Is there a gap in the truncated ν = 1/3 Haldane pseudopotential on a thin cylinder?

Spinless fermions fill an infinite row of Landau orbitals, at any filling, with H = Σ(nᵢnᵢ₊₂ + κqᵢ†qᵢ), qᵢ = cᵢ₊₁cᵢ₊₂ − λcᵢcᵢ₊₃, κ = 1/2 and λ = 1/3. Each nᵢnᵢ₊₂ is shared equally by the two four-site terms that contain it. In occupation numbers H = Σhᵢ, where hᵢ acts on 4 consecutive sites as (5/9)P₁ + (1/2)P₂ + P₃ + (5/9)P₄ + (14/9)P₅, with orthogonal projectors on
P₁: 3|0110⟩ − |1001⟩
P₂: the span of |0101⟩, |1010⟩
P₃: the span of |0111⟩, |1110⟩
P₄: the span of |1011⟩, |1101⟩
P₅: |1111⟩
Bound Δ, the infimum of the positive spectrum over all finite defects and domain walls between zero-energy states.

All bounds are rounded outwards (lower ones down, upper ones up), and the certificate's g − Σa is rounded down. The percentage width comes from the printed bounds, as does the percentage after “at least”, which is rounded down.

The moves conserve the count N(1). Up to period 3, the repeating pattern on which no term acts is 0.

Upper bounds. H maps a finite defect in such patterns only to other shapes and positions of it, and any positive level among these is at least Δ. A search of hundreds of defects for low levels gave these examples:
- …000 1011 000…, …000 11001 000… and …000 100101 000… form a closed class, which stays in place. On it 18H = [[28,−3,0], [−3,10,−3], [0,−3,19]]. Here the lowest level is at most 0.4814, a root of 5832x³ − 18468x² + 17712x − 4897.
- …000 11000011 000…, …000 100100011 000…, …000 110001001 000…, …000 1001001001 000… and …000 1000110001 000… form a closed class, which stays in place. On it 18H = [[18,−3,−3,0,0], [−3,10,0,−3,0], [−3,0,10,−3,0], [0,−3,−3,3,−3], [0,0,0,−3,9]]. Here there is 1 zero mode, and the next level is at most 0.4806, a root of 324x³ − 720x² + 498x − 109.
- …000 1100011 000…, …000 10010011 000…, …000 11001001 000…, …000 10001101 000…, …000 10110001 000… and …000 100101001 000… form a closed class, which stays in place. On it 18H = [[18,−3,−3,0,0,0], [−3,11,0,−3,0,−3], [−3,0,11,0,−3,−3], [0,−3,0,28,0,0], [0,0,−3,0,28,0], [0,−3,−3,0,0,20]]. Here the lowest level is at most 0.412674, a root of 2916x⁴ − 12474x³ + 18945x² − 11855x + 2458.

On 5 sites, h₁+h₂ splits the strings on which it acts into connected classes:
00101 (and 1 more with this spectrum): 1/2
00110 01001 (and 1 more with this spectrum): [[9,−3], [−3,1]]/18, eigenvalues 0, 5/9
00111 (and 3 more with this spectrum): 1
01011 (and 1 more with this spectrum): 19/18
01101 10011 (and 1 more with this spectrum): [[19,−3], [−3,1]]/18, characteristic polynomial 162x² − 180x + 5, eigenvalues (10 − 3√10)/18, (10 + 3√10)/18
01110: 2
01111 (and 1 more with this spectrum): 23/9
10111 (and 1 more with this spectrum): 14/9
11011: 10/9
11111: 28/9

On 7 sites, h₁+h₂+h₃+h₄ has these lowest classes:
0000101 (and 3 more with this spectrum): 1/2
0001101 0010011 (and 1 more with this spectrum): [[19,−3], [−3,1]]/18, characteristic polynomial 162x² − 180x + 5, eigenvalues (10 − 3√10)/18, (10 + 3√10)/18
0010110 0011001 0100101 (and 1 more with this spectrum): [[28,−3,0], [−3,10,−3], [0,−3,10]]/18, characteristic polynomial 2916x³ − 7776x² + 5778x − 1229, eigenvalues 0.377, 0.707, 1.58
0011010 0100110 0101001 (and 1 more with this spectrum): [[28,−3,0], [−3,10,−3], [0,−3,19]]/18, characteristic polynomial 5832x³ − 18468x² + 17712x − 4897, eigenvalues 0.481, 1.10, 1.58
0101101 0110011 1001011 (and 1 more with this spectrum): [[38,−3,0], [−3,10,−3], [0,−3,20]]/18, characteristic polynomial 2916x³ − 11016x² + 11898x − 3539, eigenvalues 0.493, 1.16, 2.13
0110001 1000110 1001001: [[9,0,−3], [0,9,−3], [−3,−3,2]]/18, eigenvalues 0, 1/2, 11/18
0110101 1001101 1010011 (and 1 more with this spectrum): [[37,−3,0], [−3,20,−3], [0,−3,10]]/18, characteristic polynomial 5832x³ − 21708x² + 23256x − 6977, eigenvalues 0.508, 1.13, 2.08

A short certificate, checked exactly, is M = 0.36{h₁,h₂} + 0.3{h₂,h₃} + 0.34{h₃,h₄} + 0.5{h₁,h₃} + 0.5{h₂,h₄} + {h₁,h₄} + ΣᵢΣ_P aᵢ(P) g(P) Pᵢ ≥ 0, where h = Σg(P) P:
projector | g | a₁, a₂, a₃, a₄ | g − Σa
P₁ | 5/9 | 0.12, 0.07, 0.07, 0.11 | 0.185
P₂ | 1/2 | 0.3, −0.13, −0.13, 0.28 | 0.18
P₃ | 1 | 0.6, −0.2, −0.2, 0.62 | 0.18
P₄ | 5/9 | 0.6, −0.4, −0.4, 0.57 | 0.185
P₅ | 14/9 | 1.4, −0.6, −0.6, 1.17 | 0.185
The anticommutators have total weight 1 at each distance up to 3, as in H², and farther terms commute and have products ≥ 0. So the translates of M add up to at most H² − 0.18H, and Δ ≥ 0.18. On the tightest classes of connected states on which a term acts, M is
0000101 (and 1 more with this spectrum): 7/50
0000110 0001001: [[99,−33], [−33,11]]/1800, eigenvalues 0, 11/180
0001100 0010010 (and 1 more with this spectrum): [[63,−21], [−21,7]]/1800, eigenvalues 0, 7/180
0001101 0010011: [[2919,−233], [−233,21]]/5400, eigenvalues 0.000442, 0.544
0010100: 1/50
0010110 0011001 0100101: [[2016,−719,75], [−719,372,−313], [75,−313,927]]/5400, eigenvalues 0.00409, 0.182, 0.428
0011010 0100110 0101001: [[3015,−663,75], [−663,468,−799], [75,−799,1914]]/5400, eigenvalues 0.000302, 0.399, 0.600
0101100 0110010 1001010: [[3129,−663,75], [−663,495,−808], [75,−808,1809]]/5400, eigenvalues 0.00110, 0.387, 0.618
0101101 0110011 1001011: [[31577,−2499,225], [−2499,1485,−2574], [225,−2574,8695]]/16200, eigenvalues 0.0301, 0.585, 1.96
0110000 1001000: [[9,−3], [−3,1]]/150, eigenvalues 0, 1/15
0110001 1000110 1001001: [[972,450,−474], [450,891,−447], [−474,−447,307]]/16200, eigenvalues 0, 0.0296, 0.104
0110100 1001100 1010010: [[2103,−738,75], [−738,375,−313], [75,−313,981]]/5400, eigenvalues 0.00492, 0.192, 0.444
1011000 1100100: [[1023,−81], [−81,7]]/1800, characteristic polynomial 5400x² − 3090x + 1, eigenvalues 0.000324, 0.572
1011010 1100110 1101001: [[31685,−2529,225], [−2529,1404,−2547], [225,−2547,9136]]/16200, eigenvalues 0.0285, 0.609, 1.97

Lower bounds. Let εₘ be the least nonzero level of m consecutive terms with open ends. Terms more than 3 apart commute, so their products are ≥ 0, and ‖h‖ ≤ 14/9. Squaring the block and adding its translates, as Knabe did, then gives Δ ≥ (mεₘ − 3² × 14/9)/(m − 3), which no length below makes positive. More flexibly, a semidefinite program makes Σᵢⱼhᵢhⱼ/(m − |i − j|) − γΣhᵢ/m + Y⊗1 − 1⊗Y ≥ 0 on the block, where Y acts on the excited states of m − 1 terms, within each class of strings that they connect. Over all translates Y cancels and only distant products are missing, so H² ≥ γH and Δ ≥ γ.
m | largest matrix | εₘ ≥ | in the class of | unknowns in Y | γ | seconds
4 | 3 | 0.0285 | 0001101 | 58 | 0.298 | 0.2
5 | 6 | 0.0255 | 01100011 | 138 | 0.367 | 0.5
6 | 6 | 0.0255 | 001100011 | 327 | 0.397 | 1
7 | 10 | 0.0255 | 0001100011 | 760 | 0.4082 | 3
8 | 10 | 0.0255 | 00001100011 | 1756 | 0.4111 | 7
9 | 20 | 0.0255 | 000001100011 | 4051 | 0.412673 | 19

What mattered at m = 8. Each version of that inequality is limited by a worst block state (uncertified), whose products at distance 0, 1, … add up to about the best γ, in units of its energy. With Y = 0 it has 24, 25, ≈0, 1, 1, ≈0, 25, 24% of its energy on successive terms (averaged over degenerate states), whereas Y forces equal shares.
version | % of its energy in the leading parts of h | products by distance | γ
Y = 0 | P₁: 51, P₄: 49 | 0.556, −0.596, ≈0, −0.013, ≈0, ≈0, ≈0, ≈0 | none
no products beyond distance 3 | P₁: 68, P₂: 28, P₄: 4 | 0.540, 0.120, −0.128, −0.169 | 0.363
full | P₁: 74, P₂: 24, P₄: 2 | 0.543, 0.100, −0.102, −0.132, ≈0, 0.0002, 0.001, 0.001 | 0.4111

So 0.412673 ≤ Δ ≤ 0.412674, a width of under 0.001% of the upper bound. The level ε₉ ≤ 0.0256, with 25, 25, ≈0, ≈0, <1, ≈0, ≈0, 25, 25% of its energy on successive terms (averaged over its degenerate states), lies at least 93% below Δ: the ends put it inside the bulk gap.